Delsarte–Yudin and Cohn–Woo three-point bounds for 10 axes on ℝP² with the Gaussian core exp(−5r²)

N = 10 undirected axes in ℝ³ act as classical particles. Two at an angle θ have the distance r = sin θ. The energy E sums exp(−5r²) over all 45 pairs, and E₀ is its minimum.

Bounds are rounded outwards (lower ones down, upper ones up). The percentages that pairs and triples leave or close come from the printed bounds.

With t = cos²θ, a pair has f(t) = exp(5t − 5). The zonal polynomials of ℝP² are P₁ = (3t − 1)/2, P₂ = (35t² − 30t + 3)/8, P₃ = (231t³ − 315t² + 105t − 5)/16, P₄ = (6435t⁴ − 12012t³ + 6930t² − 1260t + 35)/128, … By the addition theorem, each structure factor S_k = 1 + (1/5) Σ_pairs P_k(t) is a sum of squares. For h = Σ c_k P_k,
E = 50 c₀ − 5 h(1) + Σ_pairs (f − h) + 5 Σ_(k≥1) c_k S_k,
so E₀ ≥ 50 c₀ − 5 h(1) if h ≤ f and c₁, c₂, … ≥ 0.

Where should h touch f? The uniform moments are ⟨t^j⟩ = 1/3, 1/5, 1/7, … If S₁ to S_m vanished, a particle's 9 partners would have Σ t^j = 10⟨t^j⟩ − 1 = 7/3, 1, 3/7, … up to j = m. Rule m, the Gauss or Radau quadrature for these sums, puts w partners at each root t of a polynomial. As f's derivatives are nonnegative, its Hermite interpolant there is an h ≤ f. Each has c_k ≥ 0, and proves E₀ ≥ 5 Σ w f. The last column is the rule's own 1 + Σ w P_(m+1)(t), which no real configuration can make negative. All entries are calculated from the unrounded t and w.
m | polynomial | t (w) | f(t) | lower bound | S_(m+1)
1 | 27t − 7 | 7/27 (9) | 0.02463 | 1.108 | −1.7
2 | t(7t − 3) | 0 (3.56), 3/7 (5.44) | 0.006738, 0.05743 | 1.6832 | 0
The rule for m = 3 is the same. Rule 2 has S₄ = 3.6, S₅ = −0.40, S₆ = 0.56, S₇ = 1.0, S₈ = 2.6. Imposing S_k ≥ 0 up to k = 14 gives 1.6946.

For an explicit h of degree 2, round the nodes to 0, 0.4, 0.4 (doubled where h is tangent). Calculated unrounded and shown to 5 decimals, f's divided differences are
order 0: 0.00674, 0.04979, 0.04979
order 1: 0.10762, 0.24894
order 2: 0.35328
h = 0.00674 + 0.10762t + 0.35328t(t − 0.4)
= 0.00674 − 0.03369t + 0.35328t²
= 0.06616 + 0.17942 P₁ + 0.08075 P₂.
Here f − h = t(t − 0.4)² f⁽³⁾(ξ)/6 ≥ 0, h(1) = 0.32633 and E₀ ≥ 1.676.

Could real particles follow rule 2? Call its shells A, B. The polynomials ℓ_a = Σ ℓ_ak P_k that are 1 on shell a and 0 on the others are 0.2222 − 1.5556 P₁, 0.7778 + 1.5556 P₁. Sums of their products would be uniform averages, so a pair in shell c, at t, would carry 10 Σ ℓ_ak ℓ_bk P_k(t)/n_k − ℓ_a(1)δ_bc − ℓ_b(1)δ_ac triangles with the other sides a and b, where n_k = 1, 5 counts harmonics. The table uses the unrounded t and ℓ.
ab on c | Gram determinant (best signs) | count
AA on A | 1 | 0.741
AB on A | 0.571 | 1.815
BB on A | 0.143 | 3.63
AA on B | 0.571 | 1.185
AB on B | 0.143 | 2.37
BB on B | 0.275 | 2.074
The counts aren't all integers.

For three distinct particles x, y, z let u = x·y, v = x·z, p = y·z − uv and q = (1 − u²)(1 − v²). The zonal polynomials of the azimuths about x become Q₀ = 1, Q₁ = p, Q₂ = 2p² − q, Q₃ = 4p³ − 3pq, Q₄ = 8p⁴ − 8p²q + q², Q₅ = 16p⁵ − 20p³q + 5pq², … Averaged over triples, for i, j of the parity of k, M_k[i, j] = 8⟨u^i v^j Q_k⟩ + ⟨u^(i+j) (1 − u²)^k⟩ is positive semidefinite, by the same addition theorem, and the Gram determinant requires q ≥ p². A semidefinite program adds this up to total degree D, and interval arithmetic verifies its bound.
D | moments | nearest shells t (w) with w > 0.06, uncertified | lower bound | seconds
8 | 14 | 0.01 (3.7), 0.43 (5.3) | no gain | 0.3
12 | 33 | 0.01 (3.5), 0.07 (0.2), 0.43 (5.3) | 1.6962 | 1.6
16 | 63 | 0 (1.9), 0.02 (1.8), 0.32 (0.8), 0.45 (4.5) | 1.7191 | 0.8
20 | 107 | 0.02 (3.8), 0.38 (1.8), 0.46 (3.4) | 1.72634 | 5.2
24 | 168 | 0.01 (3.2), 0.08 (0.5), 0.29 (0.5), 0.43 (3.3), 0.48 (1.5) | 1.72711 | 31
At D = 20 and 24 the partners aren't all resolved into sharp shells. Each t is a group's mean, and the rms spread about the means is 0.03 and 0.02.

The best of 1000 numerical descents has, numerically, the point group D6h, 3 kinds of site (6 + 3 + 1) and the Delaunay coordinations 5 (×6), 6 (×4). Its pairs lie at t = 0 (×9), 0.008 (×6), 0.047 (×3), 1/4 (×3), 0.392 (×6), 0.456 (×12), 0.484 (×6), where f = 0.006738, 0.007004, 0.008510, 0.02352, 0.04782, 0.06589, 0.07592 (at the unrounded t). Its verified energy gives 1.72711 ≤ E₀ ≤ 1.73185. Pairs alone leave 2.2% of the upper bound. Triples close 0% of that at D = 8, 4.3% at D = 12, 65.8% at D = 16, 85.2% at D = 20 and 87.3% at D = 24, leaving 0.27%.

At D = 16 the gain over pairs (uncertified) falls to 61% without M₁, 56% without M₂, 73% without M₃, 49% without M₄ and 53% without M₅. It stays above 95% without any one of q ≥ p² and M₀. These tests don't cover the other constraints. At D = 24, S₁ to S₆ are 0.00092, 0.0066, 0.19, 3.1, 0.23, 0.32 in the relaxed optimum and 7.6×10⁻⁵, 0.017, 0.17, 3.1, 0.18, 0.43 in the trial. No pair's slack can exceed the gap, so interval bounds on it show that a ground state has every r ≥ 0.39.